An SU(N) antiferromagnet on a graph of six sites and eight bonds

Each site has one of N colours A, B, …, and Pᵢⱼ swaps two sites. Enclose the lowest eigenvalue E₀ of
  (a) H = 3P₁₂ + P₁₃ + P₂₄ + 3P₃₅ + 3P₃₆ + 3P₄₅ + 3P₄₆ + 3P₅₆, with N = 3
  (b) H = 2P₁₂ + 4P₁₃ + 4P₂₄ + 3P₃₅ + 3P₃₆ + 3P₄₅ + 3P₄₆ + 4P₅₆, with N = 3
  (c) H = P₁₂ + P₁₃ + P₂₄ + P₃₅ + P₃₆ + P₄₅ + P₄₆ + P₅₆, with N = 3
  (d) H = 4P₁₂ + P₁₃ + 2P₂₄ + 4P₃₅ + P₃₆ + 2P₄₅ + 4P₄₆ + 4P₅₆, with N = 3

Bounds are rounded outwards (lower ones down, upper ones up). Percentages come from the rounded numbers as printed.

(a) Each swap is ±1, so E₀ ≥ −20. A group of sites is classified by Young diagrams of at most N rows, written by their row lengths. The sum of the swaps of a new site with the group equals the content of the new box, its column minus its row (Jucys and Murphy). Too few colours forbid the lowest contents. The swaps of two new sites with a group add up to their two contents minus their own swap, which must be 1 if their boxes share a row and −1 if they share a column. Split H into the left sides of
  (1/2)(P₃₅ + P₃₆ + P₄₅ + P₄₆) ≥ −1: adding 3 and 4 to {5, 6} gives at least 1 − 2 − 1 from (1, 1), −1 + 0 − 1 from (2)
  P₁₃ + P₃₅ + P₃₆ ≥ −2: site 3's box has content at least 1 − N = −2
  P₂₄ + P₄₅ + P₄₆ ≥ −2: site 4's box has content at least −2
  (3/2)(P₃₅ + P₄₅ + P₅₆) ≥ −3: site 5's box has content at least −2
  (3/2)(P₃₆ + P₄₆ + P₅₆) ≥ −3: site 6's box has content at least −2
  3P₁₂ ≥ −3
The shared terms add up: 1/2 + 1 + 3/2 = 3 for P₃₅, P₃₆, P₄₅, P₄₆; 3/2 + 3/2 = 3 for P₅₆. So E₀ ≥ −14.

For an upper bound, take the antisymmetric states of colours ABC on sites 1, 2 and 3; ABC on sites 4, 5 and 6. A swap is −1 within a group, and between groups its mean is the chance that the two colours agree. So ⟨H⟩ = 3·(−1) − 1 + 1/3 + 3·(1/3) + 3·(1/3) + 3·(−1) + 3·(−1) + 3·(−1) = −32/3 ≤ −10.6666.

Hence −14 ≤ E₀ ≤ −10.6666, a gap of 19% of the trial energy's depth below the spectrum's mean (at 20/3). Numerically (uncertified) E₀ ≈ −13.0554, so the upper bound has 72% of the slack.

(b) Each swap is ±1, so E₀ ≥ −26. Split H into the left sides of
  3(P₁₃ + P₃₅ + P₃₆) ≥ −6: site 3's box has content at least −2
  3(P₂₄ + P₄₅ + P₄₆) ≥ −6: site 4's box has content at least −2
  2P₁₂ + P₁₃ + P₂₄ + 4P₅₆ ≥ −8
Here 1 + 3 = 4 for P₁₃, P₂₄. So E₀ ≥ −20.

For an upper bound, take the antisymmetric states of colours ABC on sites 1, 2 and 3; ABC on sites 4, 5 and 6. So ⟨H⟩ = 2·(−1) + 4·(−1) + 4·(1/3) + 3·(1/3) + 3·(1/3) + 3·(−1) + 3·(−1) + 4·(−1) = −38/3 ≤ −12.6666.

Hence −20 ≤ E₀ ≤ −12.6666, a gap of 34% of the trial energy's depth below the spectrum's mean (at 26/3). Numerically E₀ ≈ −16.9443, so the upper bound has 58% of the slack.

(c) Each swap is ±1, so E₀ ≥ −8. Split H into the left sides of
  P₁₃ + P₃₅ + P₃₆ ≥ −2: site 3's box has content at least −2
  P₂₄ + P₄₅ + P₄₆ ≥ −2: site 4's box has content at least −2
  P₁₂ + P₅₆ ≥ −2
So E₀ ≥ −6.

For an upper bound, take the antisymmetric states of colours ABC on sites 1, 2 and 3; ABC on sites 4, 5 and 6. So ⟨H⟩ = −1 − 1 + 1/3 + 1/3 + 1/3 − 1 − 1 − 1 = −4.

Hence −6 ≤ E₀ ≤ −4, a gap of 30% of the trial energy's depth below the spectrum's mean (at 8/3). Numerically E₀ ≈ −5.1623, so the upper bound has 58% of the slack.

(d) Each swap is ±1, so E₀ ≥ −22. Split H into the left sides of
  2(P₂₄ + P₄₅ + P₄₆) ≥ −4: site 4's box has content at least −2
  P₃₆ + P₄₆ + P₅₆ ≥ −2: site 6's box has content at least −2
  4P₁₂ + P₁₃ + 4P₃₅ + P₄₆ + 3P₅₆ ≥ −13
Here 1 + 2 + 1 = 4 for P₄₆; 3 + 1 = 4 for P₅₆. So E₀ ≥ −19.

For an upper bound, take the antisymmetric states of colours ABC on sites 1, 2 and 3; ABC on sites 4, 5 and 6. So ⟨H⟩ = 4·(−1) − 1 + 2·(1/3) + 4·(1/3) + 1/3 + 2·(−1) + 4·(−1) + 4·(−1) = −38/3 ≤ −12.6666.

Hence −19 ≤ E₀ ≤ −12.6666, a gap of 32% of the trial energy's depth below the spectrum's mean (at 22/3). Numerically E₀ ≈ −15.7061, so the lower bound has 52% of the slack.